The π–π dispersion coefficient between p-xylylene and benzonitrile

p-Xylylene, C₈H₈, is the planar ring C(CH₂)–CH–CH–C(CH₂)–CH–CH, numbered 1 to 6 in that order, with C7 on C1 and C8 on C4. The ring atoms lie on a circle in the yz plane, with z pointing from its centre to C1 and numbers increasing from +z towards +y, and outside bonds are radial (120° angles within substituents). Its bonds, and their symmetric copies, are C1–C2 = 1.46, C2–C3 = 1.36, C1–C7 = 1.36 and C–H = 1.09 Å. It is described by 8 π electrons (48 more are frozen) in 8 orbitals: π₁² π₂² π₃² π₄² of Hartree–Fock (RHF) in cc-pVDZ, and the 4 virtual π combinations closest to the STO-3G space.

Benzonitrile, C₇H₅N, is the planar ring C(CN)–CH–CH–CH–CH–CH, numbered 1 to 6 in that order, with C7–N8 on C1. The ring atoms lie on a circle in the yz plane, with z pointing from its centre to C1 and numbers increasing from +z towards +y, and outside bonds are radial. Its bonds, and their symmetric copies, are C1–C2 = 1.41, C2–C3 = 1.40, C3–C4 = 1.40, C1–C7 = 1.44, C7–N8 = 1.16 and C–H = 1.09 Å. It is described by 8 π electrons (46 more are frozen) in 8 orbitals: π₁² π₂² π₃² π₄² of Hartree–Fock (RHF) in cc-pVDZ, and the 4 virtual π combinations closest to the STO-3G space.

Each is in the lowest totally symmetric singlet state of its Coulomb Hamiltonian, whose rounded integrals define a finite-basis problem. Let s and ω be the squared transition dipoles along an axis i and the excitation energies of p-xylylene, s′ and ω′ those of benzonitrile along j, and X_ij = Σss′/(ω + ω′). Bound the dispersion energy −C₆/R⁶ in atomic units from moments of the two spectra. Bounds are rounded outwards. Widths are taken from the printed bounds; other table entries, intermediate steps and diagnostics use unrounded values.

As exceptions, the intervals for C₆, the geometric mean and Tang's rule come from other printed intervals. So does any percentage after “at least”, which is rounded down.

In each energy, 1/(ω + ω′) has derivatives of alternating sign. So Gauss's rule from k Lanczos steps (a₁ is the mean ω, b₁ its spread) bounds X from below, and Radau's, with one more line at the gap Δ, from above. The ground states and gaps come from untimed diagonalizations, and are then verified. Each row gives a spectrum's main excitation, its moments, and both rules as strengths at energies (π orbitals give no dipole along x):
spectrum | largest part | Δ | Σs | a₁ | b₁ | Radau, k = 1 | a₂ | Gauss, k = 2
p-xylylene, z | 68% π₄ → π₅ | 0.321 | 11.11 | 0.3685 | 0.0807 | 8.25 at 0.3210, 2.86 at 0.5056 | 0.5753 | 9.94 at 0.3408, 1.18 at 0.6031
p-xylylene, y | 44% π₃ → π₇ | 0.328 | 1.963 | 0.5089 | 0.0620 | 0.206 at 0.3280, 1.757 at 0.5301 | 0.9160 | 1.921 at 0.4997, 0.043 at 0.9252
benzonitrile, z | 51% π₄ → π₅ | 0.350 | 7.526 | 0.4200 | 0.0857 | 4.516 at 0.3500, 3.010 at 0.5250 | 0.7233 | 7.039 at 0.3974, 0.487 at 0.7459
benzonitrile, y | 39% π₃ → π₅ | 0.233 | 4.396 | 0.4349 | 0.0804 | 0.602 at 0.2330, 3.794 at 0.4670 | 0.8156 | 4.223 at 0.4186, 0.173 at 0.8319

The gaps alone give X_zz ≤ 11.11×7.526/(0.321 + 0.350) ≈ 125, and the means give X_zz ≥ 11.11×7.526/(0.3685 + 0.4200) ≈ 106. The two-line Radau spectra give X_zz ≤ 8.25×4.516/0.6710 + 8.25×3.010/0.8460 + 2.86×4.516/0.8556 + 2.86×3.010/1.0306 ≈ 109, and the Gauss ones X_zz ≥ 9.94×7.039/0.7382 + 9.94×0.487/1.0867 + 1.18×7.039/1.0005 + 1.18×0.487/1.3490 ≈ 107. Averaged over orientations, C₆ = ⅔(X_zz + X_zy + X_yz + X_yy).
k | Lanczos ms | X_zz | X_zy | X_yz | X_yy | C₆ | width/middle
1 | 4 | [106.0, 108.4] | [60.8, 62.2] | [15.90, 16.14] | [9.14, 9.28] | [127.8, 130.7] | 2.2%
2 | 7 | [107.91, 108.03] | [61.730, 61.799] | [16.061, 16.072] | [9.2204, 9.2266] | [129.94, 130.09] | 0.12%
3 | 10 | [107.998, 108.006] | [61.7762, 61.7819] | [16.0678, 16.0686] | [9.22402, 9.22448] | [130.044, 130.054] | 0.0077%

From k = 2, taking only p-xylylene to k = 3 closes 40% of the unrounded width, and taking only benzonitrile there closes 53%.

At a fixed orientation, the pair of axes along the separation (listed first) counts four times and each transverse pair once. For example:
axes of p-xylylene | parallel axes of benzonitrile | C₆ | k = 3
x, y, z | x, y, z | X_yy + X_zz | [117.222, 117.231]
x, y, z | x, z, y | X_yz + X_zy | [77.8440, 77.8505]
x, y, z | z, x, y | X_zy | [61.7762, 61.7819]
x, y, z | y, x, z | X_zz | [107.998, 108.006]
z, x, y | x, y, z | X_yz | [16.0678, 16.0686]
z, x, y | x, z, y | X_yy | [9.22402, 9.22448]
z, x, y | z, x, y | X_yy + 4X_zz | [441.216, 441.249]

With up to 14 steps, the like pairs' coefficients are C in [150.06, 150.07] (p-xylylene) and C′ in [113.03, 113.04] (benzonitrile). Their geometric mean, [130.23, 130.25], is an upper bound by Cauchy–Schwarz, and is at least 0.13% too high. With the mean polarizabilities α in [23.427, 23.428] and α′ in [19.157, 19.158], Tang's rule 2CC′/(Cα′/α + C′α/α′) gives [130.00, 130.02], at least 0.018% too low.